Free energy of the four-state Potts ferromagnet on the square lattice with third neighbours

The infinite square lattice with third neighbours has a site at each integer (x,y). Bonds join sites that differ by (1,0), (0,1), (2,0) or (0,2). Each site has one of the colours a, b, c, d, and δᵢⱼ is 1 for equal colours and 0 otherwise. The Boltzmann weight has a factor (3/2)^δᵢⱼ for each bond. Z sums these weights on a box of N sites with free boundaries. Bound p = lim (ln Z)/N, which is −βf per site.

Bounds are rounded outwards (lower ones down, upper ones up). Gaps and percentages come from the printed numbers.

The best product state found is uniform. By Gibbs–Bogoliubov, p is at least any state's entropy plus its mean log weight, here ln 4 + ln(3/2), so p ≥ 1.7917.

Order the sites by y, then x, and write the weight as a product of one factor W per site, which depends on that site and on a few earlier ones, its shield. Summing over the last site turns its W into a number R(shield), and so on backwards, so each site multiplies Z by between min R and max R. Moving a positive factor from some sites in one W to their translates in another leaves p unchanged, and can make R more even. Site 0 is the origin, and its shield is the first k of 1, 2, … = (−1,0), (−2,0), (0,−1), (0,−2), (1,−1), (2,−1), (2,−2), (1,−2), (3,−1). Shield states are listed up to permuting the colours.

With nothing moved, only the sites that interact with site 0 matter.
W = (3/2)^(δ₀₁ + δ₀₂ + δ₀₃ + δ₀₄), so R(aaaa) = 81/16 + 3 = 129/16, R(aaab) = R(aaba) = R(abaa) = R(abbb) = 27/8 + 3/2 + 2 = 55/8, R(aabb) = R(abab) = R(abba) = 2×9/4 + 2 = 13/2, R(abcd) = 4×3/2 = 6, and otherwise R = 25/4.
Hence 6 ≤ e^p ≤ 129/16, and 1.791 ≤ p ≤ 2.088.

At k = 4, move factors from 1,2 to 0,1 and 3,4 to 0,3.
W = (3/2)^(δ₀₁ + δ₀₂ + δ₀₃ + δ₀₄) · (15/14)^(δ₀₁ + δ₀₃ − δ₁₂ − δ₃₄), so R(aaaa) = 5.063 + 3×0.871 = 7.676, R(aaab) = R(abaa) = 6.883, R(aaba) = R(abbb) = 6.742, R(aabb) = 2×2.100 + 2×0.871 = 5.942, R(aabc) = R(abcc) = 6.083, R(abab) = 6.833, R(abac) = 6.583, R(abba) = 6.821, R(abbc) = R(abca) = 6.518, R(abcb) = 6.464, R(abcd) = 6.214.
Hence, rounding outwards, 5.942 ≤ e^p ≤ 7.676, and 1.782 ≤ p ≤ 2.039.

At k = 5, move factors from 1,2 to 0,1; 1,3 to 0,5 and 3,4 to 0,3.
W = (3/2)^(δ₀₁ + δ₀₂ + δ₀₃ + δ₀₄) · (12/11)^(δ₀₁ + δ₀₃ − δ₁₂ − δ₃₄) · (8/7)^(δ₀₅ − δ₁₃). The 51 sums run from R(aabbc) = 2×2.063 + 0.960 + 0.840 = 5.926 to R(aaaaa) = 5.063 + 3×0.735 = 7.268.
Hence, rounding outwards, 5.925 ≤ e^p ≤ 7.269, and 1.779 ≤ p ≤ 1.984.

Next, arbitrary moved factors are optimized for each side separately, the lower one by a local search. The upper bound is then the Markov entropy decomposition, which replaces the entropy per site by that of a site given its shield. Gaps are relative to Δ = p − 1.7918, the gain over uniformly random states, which is 0.0907 at the midpoint of the best bounds.
k | shield states | p ≥ | p ≤ | gap/Δ | time
4 | 15 | 1.814 | 1.986 | 190% | 0.06 s
5 | 51 | 1.824 | 1.983 | 175% | 0.09 s
6 | 187 | 1.835 | 1.952 | 129% | 0.2 s
7 | 715 | 1.844 | 1.934 | 99.2% | 0.3 s
8 | 2,795 | 1.856 | 1.907 | 56% | 2 s
9 | 11,051 | 1.858 | 1.907 | 54% | 10 s

Adding (1,−2) at k = 8 divides the gap by 1.8, while adding (3,−1) at k = 9 removes 3.9% of it. The Bethe approximation, 1.8574, lies 0.66% of Δ below the best lower bound. At k = 6, the upper bound is 2.088 with nothing moved, no better with one-site factors, 1.956 with pairs and 1.952 with triples, as with all factors.

The local distribution that attains the k = 9 upper bound has, uncertified, ⟨δᵢⱼ⟩ = 0.468, against 0.250 in the product state. With the weight (3/2)^(δᵢⱼ) changed to w^(δᵢⱼ), the bounds on p are these.
w | product state ≥ | k = 6 ≥ | k = 6 ≤
8/7 | 1.519 | 1.5243 | 1.5314
5/4 | 1.609 | 1.622 | 1.646
4/3 | 1.673 | 1.695 | 1.740
3/2 | 1.791 | 1.835 | 1.952
5/3 | 2.100 | 2.107 | 2.206
2 | 2.784 | 2.785 | 2.807
3 | 4.394 | 4.39490 | 4.39547